Bound states of a network with eleven attractive vertices and two leads

The wires are AB, AD, EF, EH, FI of length 1; CE, DG of length 2; BC, BM, HK, IJ, JM, KL of length 3. Half-infinite leads start at C and H. A continuous ψ has the energy ∫ψ′² + Σαψ(vertex)², with α = −1 at A, D, E, F, G, H, I, J, K, L and M; α = 0 at B and C. Count the levels λ = −κ² below the continuum, and bound them.

Bounds on λ and κ are rounded outwards (lower ones down, upper ones up), and for the supersolution κ coth κℓ is rounded down and κ/sinh κℓ up. Percentages and factors come from the printed bounds, and are rounded up.

For given vertex values, named after the vertices, the least energy is approached with ψ linear on the wires and nearly constant on the leads:

A² + 5B²/3 + 5C²/6 + D²/2 + 3E²/2 + F² − G²/2 + H²/3 + I²/3 − J²/3 − K²/3 − 2L²/3 − M²/3 − 2AB − 2AD − 2BC/3 − 2BM/3 − CE − DG − 2EF − 2EH − 2FI − 2HK/3 − 2IJ/3 − 2JM/3 − 2KL/3
= −(1/2)(G + D)² + (D − A)² − (2/3)(L + K/2)² − (1/6)(K + 2H)² + (H − E)² + (5/6)(C − 2B/5 − 3E/5)² + (1/5)(E − B − 5F)² − 4(F + B/4 + I/4)² + (7/12)(I + 3B/7 − 4J/7)² − (11/21)(J − 3B/11 + 7M/11)² − (4/33)(M + 7B/2)² + 3(B − A/3)² − (1/3)A².

With seven negative squares, there are exactly seven negative levels.

Cutting every wire at its midpoint lowers all levels, and forcing ψ = 0 at a vertex's neighbours raises the lowest. Either way, each attractive vertex is left at the centre of a star, whose κ solves one equation.

vertex | cut star | pinned star
A, F | κ[2 tanh(κ/2)] = 1, κ ≤ 1.044 | unbound: Σ1/ℓ = 2 ≥ 1
D | κ[tanh(κ/2) + tanh(κ)] = 1, κ ≤ 0.888 | unbound: Σ1/ℓ = 3/2 ≥ 1
E | κ[2 tanh(κ/2) + tanh(κ)] = 1, κ ≤ 0.745 | unbound: Σ1/ℓ = 5/2 ≥ 1
G | κ[tanh(κ)] = 1, κ ≤ 1.2 | κ[coth(2κ)] = 1, κ ≥ 0.957
H | κ[1 + tanh(κ/2) + tanh(3κ/2)] = 1, κ ≤ 0.524 | unbound: Σ1/ℓ = 4/3 ≥ 1
I | κ[tanh(κ/2) + tanh(3κ/2)] = 1, κ ≤ 0.816 | unbound: Σ1/ℓ = 4/3 ≥ 1
J, K, M | κ[2 tanh(3κ/2)] = 1, κ ≤ 0.661 | κ[2 coth(3κ)] = 1, κ ≥ 0.429
L | κ[tanh(3κ/2)] = 1, κ ≤ 1.082 | κ[coth(3κ)] = 1, κ ≥ 0.994

So −1.44 ≤ λ₁ ≤ −0.988.

For given vertex values, the least energy plus κ²∫ψ² is a quadratic form. Its matrix Q has the diagonal α + κ×(leads) + Σκ coth κℓ and the off-diagonals −κ/sinh κℓ. At κ = 1.05, (κ coth κℓ, κ/sinh κℓ) is (1.343, 0.838) for ℓ = 1; (1.081, 0.262) for ℓ = 2; (1.053, 0.091) for ℓ = 3. Rounded down and applied to (8, 2, 1, 14, 1, 1, 50, 1, 1, 1, 1, 2, 1), Q gives

A: 1.686×8 − 0.838×(2 + 14) = 0.08
B: 3.449×2 − 0.838×8 − 0.091×(1 + 1) = 0.012
C: 3.184×1 − 0.091×2 − 0.262×1 = 2.74
D: 1.424×14 − 0.838×8 − 0.262×50 = 0.132
E: 2.767×1 − 0.262×1 − 0.838×(1 + 1) = 0.829
F: 1.686×1 − 0.838×(1 + 1) = 0.01
G: 0.081×50 − 0.262×14 = 0.382
H: 2.446×1 − 0.838×1 − 0.091×1 = 1.517
I: 1.396×1 − 0.838×1 − 0.091×1 = 0.467
J: 1.106×1 − 0.091×(1 + 1) = 0.924
K: 1.106×1 − 0.091×(1 + 2) = 0.833
L: 0.053×2 − 0.091×1 = 0.015
M: 1.106×1 − 0.091×(2 + 1) = 0.833

Such a positive vector with no negative row (a supersolution) makes Q positive semidefinite, so λ₁ ≥ −1.1025. In general Q has one negative pivot for each level below −κ². Take the pivots from A to M.

At κ = 1.042 they are 1.68, 3.01, 3.16, 0.934, 2.73, 1.42, 0.00047, 2.12, 0.876, 1.08, 1.09, 0.038, 1.05, and at 1.041 the negative one is G's −0.00078, so −1.0858 ≤ λ₁ ≤ −1.0836.
At κ = 1.005 they are 1.63, 2.89, 3.05, 0.848, 2.65, 1.36, −0.047, 2.00, 0.780, 1.01, 1.01, 0.00022, 1.01, and at 1.004 the negative ones are G's −0.048 and L's −0.00081, so −1.0101 ≤ λ₂ ≤ −1.0080.
At κ = 0.768 they are 1.38, 2.16, 2.38, 0.267, 2.17, 0.999, −0.607, 1.22, 0.049, 0.078, 0.259, −0.309, 0.012, and at 0.767 the negative ones are G's −0.61, K's −0.24 and L's −0.12, so −0.5899 ≤ λ₃ ≤ −0.5882.
At κ = 0.578 they are 1.22, 1.60, 1.87, −0.264, 1.84, 0.730, 0.323, 0.487, −1.33, 0.264, 0.189, −0.620, 0.0029, and at 0.577 the negative ones are D's −0.27, I's −1.3, L's −0.62 and M's −0.0013, so −0.3341 ≤ λ₄ ≤ −0.3329.
At κ = 0.492 they are 1.16, 1.38, 1.65, −0.538, 1.70, 0.617, −0.0093, 0.195, −3.80, 0.107, 2.5×10⁻⁷, −222186, 0.096, and at 0.491 the negative ones are D's −0.54, G's −0.012, I's −4.4, K's −0.0037 and M's −0.091, so −0.24207 ≤ λ₅ ≤ −0.24108.
At κ = 0.408 they are 1.11, 1.17, 1.44, −0.837, 1.58, 0.511, −0.155, −0.340, 2.45, −0.058, 0.014, −5.33, 0.015, and at 0.407 the negative ones are D's −0.84, G's −0.16, H's −0.35, J's −0.060, L's −8.1 and M's −0.0044, so −0.16647 ≤ λ₆ ≤ −0.16564.
At κ = 0.143 they are 1.01, 0.734, 0.868, −1.98, 1.28, 0.236, −0.376, −2.73, −0.043, 2.13, −0.707, −0.499, 0.0011, and at 0.142 the negative ones are D's −2.0, G's −0.38, H's −2.7, I's −0.046, K's −0.71, L's −0.50 and M's −0.00030, so −0.02045 ≤ λ₇ ≤ −0.02016.

Against those upper bounds, κ² of the deepest cut stars overstates the binding energies by at most 33%, 17%, 86%, a factor of 3.3, a factor of 3.3, a factor of 4.1 and a factor of 28, and the supersolution, with κ set just above the numerical ground state's, overstates the first by at most 1.8%.

With R the inverse of the zero-energy form's matrix, changing one α by −1/Rᵥᵥ makes that form singular, and a level passes through zero.

vertex | α | Rᵥᵥ | the count becomes
A | −1 | −3 | 6 for α ≥ −2/3
B | 0 | 0 | 7 for every α
C | 0 | 3/4 | 8 for α < −4/3
D | −1 | −2 | 6 for α ≥ −1/2
E | −1 | −5/4 | 6 for α ≥ −1/5
F | −1 | −1/4 | 6 for α ≥ 3
G | −1 | −4 | 6 for α ≥ −3/4
H | −1 | −1/4 | 6 for α ≥ 3
I | −1 | 0 | 7 for every α
J | −1 | −21/4 | 6 for α ≥ −17/21 ≈ −0.810
K | −1 | −7 | 6 for α ≥ −6/7 ≈ −0.857
L | −1 | −13/4 | 6 for α ≥ −9/13 ≈ −0.692
M | −1 | −33/4 | 6 for α ≥ −29/33 ≈ −0.879